Stability against breakup of p p K⁻ K⁻ μ⁻

Five point charges move in continuous three-dimensional space, with H = Σ pᵢ²/2mᵢ + Σᵢ<ⱼ qᵢqⱼ/rᵢⱼ and ħ = 1. Particles 1 to 5 are p, p, K⁻, K⁻, μ⁻, with charges +1, +1, −1, −1, −1 and masses 8.88, 8.88, 4.672, 4.672, 1 in muon masses, so that energies are in muonic hartree. Only Coulomb forces act, and nothing decays. E is the bottom of the spectrum, at zero total momentum, with identical particles symmetric in space. Labels such as 13 name groups of particles. Is there a bound state, and by how much?

All bounds are rounded outwards (lower ones down, upper ones up). Percentages come from the printed numbers and, except the first trial function's, are rounded down.

By the HVZ theorem the continuum starts at the lowest breakup into two fragments. A trial energy proves binding only against lower bounds on those. A fragment with no attraction counts as 0, and a pair with attraction −g/r and ν = 1/mᵢ + 1/mⱼ has −g²/(2ν). Triples are bounded below by a verified local energy (Barta) or by their pairs, and quadruples by a splitting into triples or by H₂'s clamped-nuclei curve. Upper bounds come from Gaussians or from their own breakups. Rounded outwards:
13 (p K⁻), 14, 23, 24: g = 1, ν = 1/8.88 + 1/4.672, energy [−1.530673, −1.530672]
15 (p μ⁻), 25: g = 1, ν = 1/8.88 + 1, energy [−0.449393, −0.449392]
123 (p p K⁻), 124: [−1.629700, −1.618009], at least 5.7% below its pair 13
125 (p p μ⁻): [−0.495895, −0.494384], at least 10% below its pair 15
134 (p K⁻ K⁻), 234: [−1.611440, −1.599751], at least 4.5% below its pair 13
135 (p K⁻ μ⁻), 145, 235, 245: [−1.533440, −1.530672], not shown to be below its pair 13
1234 (p p K⁻ K⁻): [−3.490676, −3.172853]
1235 (p p K⁻ μ⁻), 1245: [−2.334921, −2.074026]
1345 (p K⁻ K⁻ μ⁻), 2345: [−1.777616, −1.599751]

The breakups, up to symmetry, are:
fragments | their charges | energy
1234 + 5 | 0, −1 | [−3.490676, −3.172853]
135 + 24 | −1, 0 | [−3.064113, −3.061344]
1235 + 4 | 0, −1 | [−2.334921, −2.074026]
134 + 25 | −1, 0 | [−2.060833, −2.049143]
123 + 45 | +1, −2 | [−1.629700, −1.618009]
1345 + 2 | −2, +1 | [−1.777616, −1.599751]
125 + 34 | +1, −2 | [−0.495895, −0.494384]
345 + 12 | −3, +2 | 0
The lowest is 1234 + 5.

A first trial function is exp(−Σ aᵢⱼrᵢⱼ²), with a₁₃ = a₁₄ = a₂₃ = a₂₄ = 1.1, a₁₅ = a₂₅ = 0.0015 and the rest zero. Its kinetic energy is (3/2)Σaν ≈ (3/2)(4 × 1.1 × 0.3267 + 2 × 0.0015 × 1.113) ≈ 2.16. Each ⟨1/r⟩ is √(8/(πΩ)), where Ω is the pair's resistance in a network of conductances aᵢⱼ: Ω₁₂ = 0.9085, Ω₁₃ = Ω₁₄ = Ω₂₃ = Ω₂₄ = 0.6817, Ω₁₅ = Ω₂₅ = 333.6, Ω₃₄ = 0.9091, Ω₃₅ = Ω₄₅ = 333.8. The potential energy is 1.674 − 4 × 1.933 − 2 × 0.08737 + 1.674 + 2 × 0.08734 ≈ −4.38. The total, about −2.22, is 36% short of −3.490676.

Sums of such Gaussians, symmetrized and with every aᵢⱼ locally optimized as a random search adds terms, under a growing cap on their widths, give in ball arithmetic the upper bounds U. Margins are relative, and rounded down.
Gaussians | U | margin below −3.490676 | below −3.172853 (no proof) | seconds
1 | −2.7984 | −19.9% | −11.9% | 0.08
4 | −3.0867 | −11.6% | −2.72% | 0.4
12 | −3.1601 | −9.48% | −0.402% | 1.2
35 | −3.171420 | −9.15% | −0.0452% | 2.8
100 | −3.172728 | −9.11% | −0.00394% | 8.7
300 | −3.172824 | −9.11% | −9.15×10⁻⁴% | 42

The best U stays 2.9×10⁻⁵ above the fragments' upper bound, with ⟨r₃₅⟩ = 120 in the last trial state. So no binding is found, though these bounds don't exclude it. A separate splitting of H into triples gives E ≥ −4.126, so the binding energy is at most 0.954.